Lower bounds from spin-reflection positivity for a seven-site piece of the square lattice in the Hubbard model

The sites, with one orbital each, lie on a square grid:

         1   2
 3   4   5   6
         7

The seven nearest-neighbour bonds are 1–2, 3–4–5–6, 1–5, 2–6 and 5–7. The Hamiltonian is H = −t Σ hᵢⱼ + U Σ nᵢ↑nᵢ↓, where hᵢⱼ = Σσ (c†ᵢσ cⱼσ + h.c.) hops along a bond. Here t = 1 and U = 2, so energies are in units of t.

E(M) is the lowest energy of this finite lattice model with seven electrons and Sᶻ = M, that is, with total spin at least M. We certify these energies and the spin gap.

Bounds are rounded outwards (lower ones down, upper ones up), unless marked ≈. Differences and percentages come from the printed numbers, and errors marked < are rounded up.

Sites 1, 4, 6 and 7 form one sublattice, against three in the other, and we start from half the difference, M = 1/2. Exchange particles and holes for the down spins, with a sign on one sublattice. A state becomes a 35×35 matrix W, indexed by the occupations a of four up electrons and b of four down holes. H acts as L(W) = TW + WT + D∘W, where T is the spinless hopping, ∘ multiplies entries, and D(a, b) = 8 − 2a·b. The cross term is minus a Gram matrix.

Replacing a Hermitian W by |W| can't raise that term and changes no other, so some lowest state has W₀ ⪰ 0 (Lieb). If W ≻ 0 and L(W) ⪰ eW, then E(1/2) tr(W₀W) = tr(W₀L(W)) ≥ e tr(W₀W). This matrix form of Barta's bound needs only 35×35 factorizations for 1,225 amplitudes. The one-electron levels are ±2.324, ±1.147, ±0.530 and 0. W = 1 has L(W) = 2T, so the lowest four give e ≈ 2×(−4.001) = −8.002. The best determinant found gives −4.89500 and a converged Lanczos vector −5.34714. Errors below are measured from the latter, as shares of the correlation energy between the two, 0.45214.

The matrix exp(−βT) is a projected spin-density-wave state, and multiplying its entries by exp(−gD), a Gutzwiller factor, keeps it positive. With tr W² = 1 and δ = 10⁻⁷ added to the diagonal, the largest e and the Rayleigh quotient bracket E(1/2) (a dash is below −100):

β | g = 0 | g = 0.05 | g = 0.1 | g = 0.2 | g = 0.3
0.3 | [−6.4, −3.5] | [−6.5, −3.3] | [−6.6, −3.1] | [−6.8, −2.6] | [−7.0, −2.2]
0.5 | [−5.91, −4.50] | [−5.99, −4.36] | [−6.10, −4.1] | [−6.32, −3.7] | [−6.6, −3.3]
0.7 | [−14.8, −4.86] | [−6.19, −4.81] | [−5.79, −4.72] | [−6.01, −4.42] | [−6.24, −4.0]
1.5 | [–, −4.94] | [−26, −5.09] | [−10.5, −5.18] | [−5.56, −5.17] | [−5.78, −4.95]
3 | [–, −4.79] | [−42, −5.00] | [−18, −5.15] | [−8.4, −5.272] | [−6.7, −5.15]
10 | [–, −4.75] | [−56, −4.96] | [−37, −5.12] | [−24, −5.260] | [−19, −5.16]

The best lower bound here, at β = 1.5 and g = 0.2, errs by 47%, and the best upper bound, at β = 3 and g = 0.2, by 17%. The latter state's own lower bound is worse than that of W = 1. Lanczos vectors grown from W = 1 needn't be positive, so δ is tuned for their lower bounds.

steps | least eigenvalue of W | δ | E(1/2) ≥ | error | E(1/2) ≤ | error
4 | −0.02 | 0.1 | −5.89 | 120% | −4.842 | 112%
8 | −0.007 | 0.1 | −5.81 | 102% | −5.291 | 12%
12 | −0.003 | 0.03 | −6.32 | 215% | −5.3456 | 0.34%
16 | 2×10⁻⁴ | 0.001 | −5.57 | 49% | −5.34711 | 0.0066%
24 | 3×10⁻⁴ | 3×10⁻⁵ | −5.3483 | 0.26% | −5.34714 | <0.003%

After 55 Lanczos steps, W's eigenvalues begin 0.926, 0.256, 0.179, 0.143 and 0.108. With δ = 10⁻⁷ it proves −5.34715 ≤ E(1/2) ≤ −5.34714, in 0.02 s. Other sectors go the same way.

M | size of W | free electrons | E(M) ≥ | E(M) ≤ | E(M) − E(M − 1)
1/2 | 35 | −8.002 | −5.3472 | −5.3471 | –
3/2 | 21 | −6.942 | −4.6608 | −4.6607 | [0.6863, 0.6865]
5/2 | 7 | −4.648 | −3.2455 | −3.2454 | [1.4152, 1.4154]
7/2 | 1 | 0.000 | 0.0000 | 0.0000 | [3.2454, 3.2455]

So the ground state is a doublet, and the lowest state of higher spin is 0.6863 to 0.6865 above it, against 1.060 for free electrons.